The second [3,1]S° level of four electrons on a many-valley donor of charge 18, by projecting the repulsion

In an isotropic effective-mass model, four electrons with spin and valley labels are bound to a fixed charge Z = 18. In the continuum and in effective hartree, H = Σᵢ(pᵢ²/2 − 18/rᵢ) + Σᵢ<ⱼ 1/rᵢⱼ. The sector [3,1]S° has an orbital function of Young symmetry [3,1] (three electrons can share an orbital, but not four), L = 0 and odd parity, with multiplets at E₁ ≤ E₂ ≤ …. Enclose E₂.

Bounds and ranges are rounded outwards (lower ends down, upper ends up), with the blocks' levels rounded down. The shares kept and each step's gap come from the printed numbers.

Without repulsion the orbitals lie at −162/n², and [3,1]S° begins with 1s2p²3p at −261; 1s2p²4p at −253.125; 1s2p²5p at −249.48. So E₂ ≥ −253.125. As Z → ∞ the second level becomes 1s2p²4p. The hydrogenic Slater integrals of 1s2p²4p, in units of Z, are F⁰ = 59/243, G¹ = 112/2187 for 1s2p; F⁰ = 120149/1953125, G¹ = 270144/48828125 for 1s4p; F⁰ = 93/512, F² = 45/512 for 2p²; F⁰ = 1457/26244, F² = 65/6561, G⁰ = 560/177147, G² = 2128/531441 for 2p4p.

For a projector P on pair functions, Cauchy–Schwarz gives 1/r₁₂ ≥ P(P r₁₂ P)⁻¹P (Bazley). With a single function this replaces ⟨1/r₁₂⟩ by 1/⟨r₁₂⟩. At Z = 18 the six pairs of 1s2p²4p [3,1]S° are:
pair | number | ⟨1/r₁₂⟩ | ⟨r₁₂⟩ | share kept
1s2p [1,1]P° | 1/2 | F⁰ − G¹/3 = 4.063 | 0.2990 | 82%
1s2p [2]P° | 3/2 | F⁰ + G¹/3 = 4.678 | 0.2838 | 75%
1s4p [2]P° | 1 | F⁰ + G¹/3 = 1.140 | 1.281 | 68%
2p² [1,1]Pᵉ | 1 | F⁰ − F²/5 = 2.953 | 0.4010 | 84%
2p4p [1,1]Pᵉ | 1/2 | F⁰ − F²/5 + G⁰ − G²/5 = 1.006 | 1.313 | 76%
2p4p [2]Pᵉ | 3/2 | F⁰ − F²/5 − G⁰ + G²/5 = 0.9212 | 1.317 | 82%
Summed over pairs, that keeps 11.8 of a repulsion of 15.0.

Let P cover all pairs from 1s, 2p–4p, so that an electron outside this set feels no repulsion. Lower all omitted orbitals of each l to the first of them, written for instance ≥5p (Fox). This comparison Hamiltonian splits into blocks. The inner block, with all four in the set, has nine states, starting at −246.743 and −240.683. The others have infinitely degenerate levels. Here are the lowest few, one for each symmetry of the core, which is named by its largest component:
1s2p² [2,1]Pᵉ + ≥5p: −233.056 − 162/25 ≥ −239.536
1s2p [1,1]P° + ≥3d, ≥3d: −198.989 − 162/9 − 162/9 ≥ −234.989
1s2p [2]P° + ≥3d, ≥3d: −198.758 − 162/9 − 162/9 ≥ −234.758
1s2p3p [3]Pᵉ + ≥5p: −213.825 − 162/25 ≥ −220.305
No such block undercuts −240.683, so E₂ ≥ −240.683.

Next we add hydrogenic shells or compact orbitals r^(l+j) exp(−14.4r), j = 0, 1, …, whose one-electron levels are also replaced by lower bounds. Compact (1,1) means one s and one p in all. At each step E₂ lies above the lesser of the two block columns, and below full CI in the same orbitals, all verified in interval arithmetic. Gaps are relative to 14.347, the best CI energy's rise above −253.125, and times leave out the integrals and the other moves.
step | added | states | inner block's second level | lowest other block | CI | gap | seconds | other moves tried, and their gaps
1 | 1s, 2p–4p | 9 | −240.683 | [2,1]Pᵉ + ≥5p at −239.536 | −238.084 | 18% | 0.04 | –
2 | compact (1,1) | 48 | −239.771 | [2,1]Pᵉ + ≥5p at −238.690 | −238.291 | 10% | 0.01 | 5p: 14%
3 | compact (2,2,1) | 295 | −239.255 | [2,1]Pᵉ + ≥5p at −238.251 | −238.453 | 5.6% | 0.1 | 5p: 7.2%
4 | 5p | 510 | −239.186 | [2,1]Pᵉ + ≥6p at −236.269 | −238.720 | 3.2% | 0.09 | compact (3,3,2,1): 3.7%; 3d: 5.5%
5 | compact (3,3,2,1) | 1902 | −239.035 | [2,1]Pᵉ + ≥6p at −236.165 | −238.749 | 2.0% | 0.2 | 6p: 3.0%; 3d: 3.1%
6 | compact (5,4,3,2) | 5862 | −238.961 | [2,1]Pᵉ + ≥6p at −236.115 | −238.765 | 1.4% | 0.7 | 6p: 1.8%; 3d: 1.9%
7 | compact (7,6,5,4,3) | 44582 | −238.892 | [2,1]Pᵉ + ≥6p at −236.060 | −238.778 | 0.79% | 5.1 | 6p: 1.3%; 3d: 1.3%
Thus −238.892 ≤ E₂ ≤ −238.778, from step 7.

These diagnostics are uncertified, and use unrounded values. The last CI state's repulsion of 13.7 comes mainly from the pair symmetries below. The fourth column is the share that the projection misses in each step's own CI state. The last is how far the second inner level, whichever state that then is, falls if this symmetry's repulsion is dropped.
symmetry | pairs | repulsion | missed at steps 1–7 | fall
[2]P° | 2.50 | 7.40 | 21%, 6.8%, 3.8%, 3.5%, 2.4%, 1.8%, 1.1% | 7.57
[1,1]Pᵉ | 1.50 | 3.14 | 12%, 6.6%, 2.1%, 1.7%, 0.74%, 0.52%, 0.27% | 3.18
[1,1]P° | 0.50 | 1.92 | 12%, 3.4%, 1.1%, 1.1%, 0.63%, 0.39%, 0.19% | 1.96
[2]Pᵉ | 1.50 | 1.20 | 16%, 7.9%, 4.3%, 2.1%, 1.2%, 0.73%, 0.62% | 1.23
In all 0.10 is missed, 81% of it in [2]P° pairs, against a last gap of 0.114. Traces aside, the CI state (in brackets, the inner block's) has 1.000 (1.000) s and 3.000 (3.000) p electrons, and in unscreened orbitals it includes 86.5% (86.7%) 1s2p²4p, 8.5% (8.0%) 1s2p²5p, 2.4% (2.4%) 1s2p²3p and 0.98% (0.95%) 1s2p3p4p.

Only a core of unnatural parity couples with a free electron to S°. The [3,1]S° continuum starts at the lowest [2,1]Pᵉ level of three electrons, which a separate calculation puts in [−231.56, −231.47]. So E₂ is bound by 7.21 to 7.43. Step 7's other eigenvalues put E₁ in [−244.811, −244.703]. With the inner block's next level in place of its second, the lower bound on E₃ first clears −238.778 at step 2, with −238.690, and reaches −236.232 at step 7, which proves E₃ − E₂ ≥ 2.546.

Beyond first order, Δ = E₂ + (25/32)Z² − 0.83480Z lies in [−0.794, −0.679]. Projection and CI at other charges give:
Z = 6 (1s, 2p–7p, 3d + 25 compact): E₂ in [−23.818, −23.799], Δ in [−0.702, −0.682]
Z = 10 (1s, 2p–5p, 3d + 25 compact): E₂ in [−70.506, −70.460], Δ in [−0.729, −0.683]